A particle in a polyiamond of 42 triangles

·· ▲A ▼B ▲C ▼D ▲E ·· ·· ·· ·· ··
·· ▼F ▲G ▼H ▲I ▼J ▲K ·· ▲L ·· ··
·· ·· ·· ▲M ▼N ▲O ▼P ▲Q ▼R ▲S ··
·· ·· ▲T ▼U ▲V ▼W ▲X ▼Y ▲Z ▼a ▲b
▼c ▲d ▼e ▲f ▼g ▲h ▼i ▲j ▼k ·· ··
·· ·· ·· ▼l ▲m ▼n ▲o ▼p ·· ·· ··

These equilateral triangles of side 1 are joined along their common edges. Bound the lowest eigenvalue λ₁ of the continuum −∇² with hard walls. How much must be known about the higher levels?

Bounds are rounded outwards (lower ones down, upper ones up), and the tabulated levels μ are rounded down and Ritz values up. Gaps come from the printed bounds.

The area is 21√3/2, so Faber–Krahn gives λ₁ ≥ 0.9990. Along the three lattice directions, chord lengths ℓ are at most (6, 5, 5) in X and i; (5, 5, 5) in Y; (6, 5, 4) in N, W and j. Each chord costs at least π²/ℓ², |∇ψ|² is 2/3 of the three squared derivatives' sum, and no triangle, listed or not, has a smaller Σ1/ℓ² than the first, so λ₁ ≥ (2π²/3)(1/36 + 1/25 + 1/25) ≥ 0.7091.

Crouzeix–Raviart functions are linear on each triangle and match only at edge midpoints. Their lowest level μ obeys μu = 16u − 4s, where s sums u over the other edges of an edge's two triangles. By Collatz–Wielandt, the largest s/u for any positive u on the 52 inner edges bounds μ from below:

edge | u | s | s/u ≤
AB | 3 | 3 + 8 = 11 | 3.667
AF | 3 | 3 + 5 = 8 | 2.667
BC | 8 | 3 + 9 + 17 = 29 | 3.625
CD | 9 | 8 + 17 + 8 = 33 | 3.667
CH | 17 | 8 + 9 + 15 + 30 = 62 | 3.648
DE | 8 | 9 + 18 = 27 | 3.375
EJ | 18 | 8 + 32 + 25 = 65 | 3.612
FG | 5 | 3 + 15 = 18 | 3.600
GH | 15 | 17 + 5 + 30 = 52 | 3.467
HI | 30 | 17 + 15 + 32 + 45 = 109 | 3.634
IJ | 32 | 18 + 30 + 45 + 25 = 118 | 3.688
IN | 45 | 30 + 32 + 40 + 64 = 166 | 3.689
JK | 25 | 18 + 32 + 42 = 92 | 3.680
KP | 42 | 25 + 68 + 61 = 154 | 3.667
LR | 20 | 47 + 24 = 71 | 3.550
MN | 40 | 45 + 38 + 64 = 147 | 3.675
MU | 38 | 40 + 34 + 63 = 137 | 3.606
NO | 64 | 45 + 40 + 68 + 83 = 236 | 3.688
OP | 68 | 42 + 64 + 83 + 61 = 250 | 3.677
OW | 83 | 64 + 68 + 84 + 90 = 306 | 3.687
PQ | 61 | 42 + 68 + 47 + 68 = 225 | 3.689
QR | 47 | 20 + 61 + 68 + 24 = 173 | 3.681
QY | 68 | 61 + 47 + 82 + 61 = 251 | 3.692
RS | 24 | 20 + 47 + 21 = 88 | 3.667
Sa | 21 | 24 + 37 + 16 = 77 | 3.667
TU | 34 | 38 + 24 + 63 = 125 | 3.677
Te | 24 | 34 + 18 + 35 = 87 | 3.625
UV | 63 | 38 + 34 + 84 + 74 = 230 | 3.651
VW | 84 | 83 + 63 + 74 + 90 = 310 | 3.691
Vg | 74 | 63 + 84 + 57 + 69 = 273 | 3.690
WX | 90 | 83 + 84 + 82 + 82 = 331 | 3.678
XY | 82 | 68 + 90 + 82 + 61 = 301 | 3.671
Xi | 82 | 90 + 82 + 71 + 59 = 302 | 3.683
YZ | 61 | 68 + 82 + 37 + 36 = 223 | 3.656
Za | 37 | 21 + 61 + 36 + 16 = 134 | 3.622
Zk | 36 | 61 + 37 + 34 = 132 | 3.667
ab | 16 | 21 + 37 = 58 | 3.625
cd | 5 | 18 | 3.600
de | 18 | 24 + 5 + 35 = 64 | 3.556
ef | 35 | 24 + 18 + 57 + 29 = 128 | 3.658
fg | 57 | 74 + 35 + 29 + 69 = 207 | 3.632
fl | 29 | 35 + 57 + 15 = 107 | 3.690
gh | 69 | 74 + 57 + 71 + 52 = 254 | 3.682
hi | 71 | 82 + 69 + 52 + 59 = 262 | 3.691
hn | 52 | 69 + 71 + 25 + 25 = 190 | 3.654
ij | 59 | 82 + 71 + 34 + 30 = 217 | 3.678
jk | 34 | 36 + 59 + 30 = 125 | 3.677
jp | 30 | 59 + 34 + 15 = 108 | 3.600
lm | 15 | 29 + 25 = 54 | 3.600
mn | 25 | 52 + 15 + 25 = 92 | 3.680
no | 25 | 52 + 25 + 15 = 92 | 3.680
op | 15 | 30 + 25 = 55 | 3.667

So μ ≥ 16 − 4×251/68 = 21/17, from QY. Liu's bound 1/λ₁ ≤ 1/μ + (0.1893h)² allows for what such functions miss on triangles of side h. With h = 1 it gives λ₁ ≥ 1.182. From above, take a continuous piecewise linear ψ with these values on the lattice with h = 1/2, where dots lie on the wall:

         ·   ·   ·   ·   ·
       ·   0   1   1   1   ·
     ·   0   1   2   3   3   ·       ·
       ·   0   1   3   5   4   ·   ·   ·
         ·   ·   ·   7   9   7   ·   2   ·
               ·   8  13  14  11   7   4   ·
             ·   8  14  18  17  13   8   4   ·
           ·   7  14  19  20  17  12   6   2   ·
 ·   ·   ·   5  11  17  20  19  14   7   ·   ·   ·
   ·   0   2   7  13  16  17  14   8   ·
     ·   ·   ·   6  11  12  11   7   ·
               ·   4   6   6   4   ·
                 ·   ·   ·   ·   ·

With Σψ² = 6519 and Σψψ′ = 17785 over neighbouring pairs, λ₁ ≤ 32(19557 − 17785)/(19557 + 17785) ≤ 1.519. On finer meshes, the same two methods give:

h | edges | μ | lower | upper | gap/upper | time
1/2 | 230 | 1.384 | 1.367 | 1.507 | 9.3% | 20 ms
1/4 | 964 | 1.4149 | 1.410 | 1.460 | 3.4% | 30 ms
1/8 | 3944 | 1.4266 | 1.425 | 1.444 | 1.3% | 90 ms
1/16 | 15952 | 1.4312 | 1.4309 | 1.4379 | 0.49% | 1.5 s (also bounding λ₂ to λ₅)

The finest mesh also proves λ₂ ≥ ρ = 3.13. For a normalized trial state u of energy Λ < ρ and a field σ with div σ = −Λu, let η² = ∫|σ − ∇u|². Lehmann–Goerisch gives 1/λ₁ ≤ 1/Λ + ρη²/(Λ²(ρ − Λ)).

degree | triangles | η² | lower | upper Λ | gap/upper | time
2 | 168 | 0.0124 | 1.420 | 1.4432 | 1.6% | 20 ms
4 | 168 | 0.00312 | 1.4305 | 1.43634 | 0.41% | 40 ms
2 | 284, graded | 0.00175 | 1.4327 | 1.4360 | 0.23% | 30 ms
4 | 400, graded | 1.5×10⁻⁵ | 1.434374 | 1.4344022 | 0.0020% | 0.1 s

Keep degree 4 without grading, whose lowest Ritz values are 1.4364, 3.150, 3.553 and 4.509. With n states, ρ must bound level n + 1 and exceed the n-th of these.

n | source of ρ | ρ | λ₁ ≥ | gap/1.4364
1 | two equal discs (Krahn–Szegő) | 1.99 | 1.425 | 0.79%
1 | h = 1/2 | 2.90 | 1.4301 | 0.44%
1 | h = 1/4 | 3.05 | 1.4304 | 0.42%
1 | h = 1/16 | 3.13 | 1.4305 | 0.41%
2 | h = 1/16 | 3.53 | 1.4309 | 0.38%
4 | h = 1/16 | 5.75 | 1.4321 | 0.30%